Ising complete graph of six spins with a staggered mode

With Pauli matrices X, Y, Z, and no cut-off on the quanta, whose energy is the unit,
H = h + a†a + gV(a + a†), g = 0.4,
h = 0.5(X₁ + X₂ + X₃ + X₄ + X₅ + X₆) − 0.5(Z₁Z₂ + Z₁Z₃ + Z₁Z₄ + Z₁Z₅ + Z₁Z₆ + Z₂Z₃ + Z₂Z₄ + Z₂Z₅ + Z₂Z₆ + Z₃Z₄ + Z₃Z₅ + Z₃Z₆ + Z₄Z₅ + Z₄Z₆ + Z₅Z₆),
V = Z₁ − Z₂ − Z₃ − Z₄ − Z₅ − Z₆.
Enclose the lowest energy E.

Bounds are rounded outwards (lower ones down, upper ones up). Gaps come from the printed numbers.

h has the lowest level −7.802. With |A|² = A†A, dropping |a + gV|² leaves h − 0.16V² ≥ −10.373, where
V² = 6 − 2(Z₁Z₂ + Z₁Z₃ + Z₁Z₄ + Z₁Z₅ + Z₁Z₆ − Z₂Z₃ − Z₂Z₄ − Z₂Z₅ − Z₂Z₆ − Z₃Z₄ − Z₃Z₅ − Z₃Z₆ − Z₄Z₅ − Z₄Z₆ − Z₅Z₆).
The bound ignores the commutators
C = [h, V] = −i(Y₁ − Y₂ − Y₃ − Y₄ − Y₅ − Y₆),
D = [V, C] = −2(X₁ + X₂ + X₃ + X₄ + X₅ + X₆),
C†C = 6 − 2(Y₁Y₂ + Y₁Y₃ + Y₁Y₄ + Y₁Y₅ + Y₁Y₆ − Y₂Y₃ − Y₂Y₄ − Y₂Y₅ − Y₂Y₆ − Y₃Y₄ − Y₃Y₅ − Y₃Y₆ − Y₄Y₅ − Y₄Y₆ − Y₅Y₆).

Eigenstates have ⟨[H, Va]⟩ = ⟨(C − V)a − gV²⟩ = 0. Adding cg times this and its adjoint turns the square into |a + g(1 − c)V − gcC|², and leaves h − g²[(1 + c²)V² − c(1 − c)D + c²C†C]. Its lowest level, a lower bound on E for any c, is at least −10.366 at c = 0.02, −10.365 at 0.03, −10.363 at 0.05, −10.375 at 0.1 and −10.407 at 0.15 (near the best of eleven values tried, 30 ms in all). For c = 0.05 the operator is
h − 0.1604V² + 0.0076D − 0.0004C†C = −0.9648 + 0.4848(X₁ + X₂ + X₃ + X₄ + X₅ + X₆) + 0.0008(Y₁Y₂ + Y₁Y₃ + Y₁Y₄ + Y₁Y₅ + Y₁Y₆ − Y₂Y₃ − Y₂Y₄ − Y₂Y₅ − Y₂Y₆ − Y₃Y₄ − Y₃Y₅ − Y₃Y₆ − Y₄Y₅ − Y₄Y₆ − Y₅Y₆) − 0.1792(Z₁Z₂ + Z₁Z₃ + Z₁Z₄ + Z₁Z₅ + Z₁Z₆) − 0.8208(Z₂Z₃ + Z₂Z₄ + Z₂Z₅ + Z₂Z₆ + Z₃Z₄ + Z₃Z₅ + Z₃Z₆ + Z₄Z₅ + Z₄Z₆ + Z₅Z₆).

The adiabatic bound works with the coordinate q = (a + a†)/2 instead. The zero-point energy of an oscillator of frequency κ gives a†a ≥ (1 − κ²)q² − (1 − κ)/2, and what is left can be minimized at each q. The lowest level of h + 0.8qV is concave in q, so it lies above its chords, and its slope is at most 4.8 in size. At q = 0, ±0.4, …, ±2.8 it is at least −7.802, −9.06, −10.327, −11.602, −12.886, −14.185, −15.512, −16.905. With κ = 0.1 the worst piece is −7.69 − 3.2475q + 0.99q² − 0.45, at q ≈ 1.640, so E ≥ −10.804. A finer and wider grid gives −10.803 at κ = 0.1, and a coherent state at q = 1.6 gives E ≤ −10.325.

Ritz gives −8.953 with 1 quantum, −9.552 with 2, −10.103 with 4, −10.3268 with 8 and −10.3352661 with 16. From below, E ≥ x if every 64×64 pivot Fₙ = h + n − x − (n + 1)g²VFₙ₊₁⁻¹V is positive, where a completed square shows Fₙ ≥ n/2 for large n. With that and Ritz at 37 quanta, E is in [−10.3352667, −10.3352666] (0.2 s). Relative to the shift from h's level (≈ 2.53) the gaps are 1.5% (square), 1.1% (commutator) and 18% (adiabatic).

uncertified means | h | V² | D | C†C
lowest level at c = 0 | −7.66 | 16.95 | 2.45 | 5.92
at c = 0.05 | −7.67 | 16.91 | 2.38 | 5.93
Ritz state, with ⟨a†a⟩ ≈ 2.6 | −7.69 | 16.67 | 2.18 | 6.03

As g varies, with the lower bounds on the left:
g | square | commutator (c) | adiabatic (κ) | E | coherent state
0.1 | −7.958 | −7.958 (0.05) | −8.242 (0.6) | [−7.956, −7.955] | −7.954
0.2 | −8.429 | −8.427 (0.05) | −8.832 (0.3) | [−8.421, −8.420] | −8.419
0.3 | −9.224 | −9.220 (0.05) | −9.662 (0.15) | [−9.208, −9.207] | −9.204
0.4 | −10.373 | −10.363 (0.05) | −10.803 (0.1) | [−10.336, −10.335] | −10.325
0.6 | −15.692 | −15.685 (0.02) | −16.136 (0) | [−15.644, −15.643] | −15.631
0.8 | −25.652 | −25.649 (0.01) | −26.133 (0) | [−25.634, −25.633] | −25.630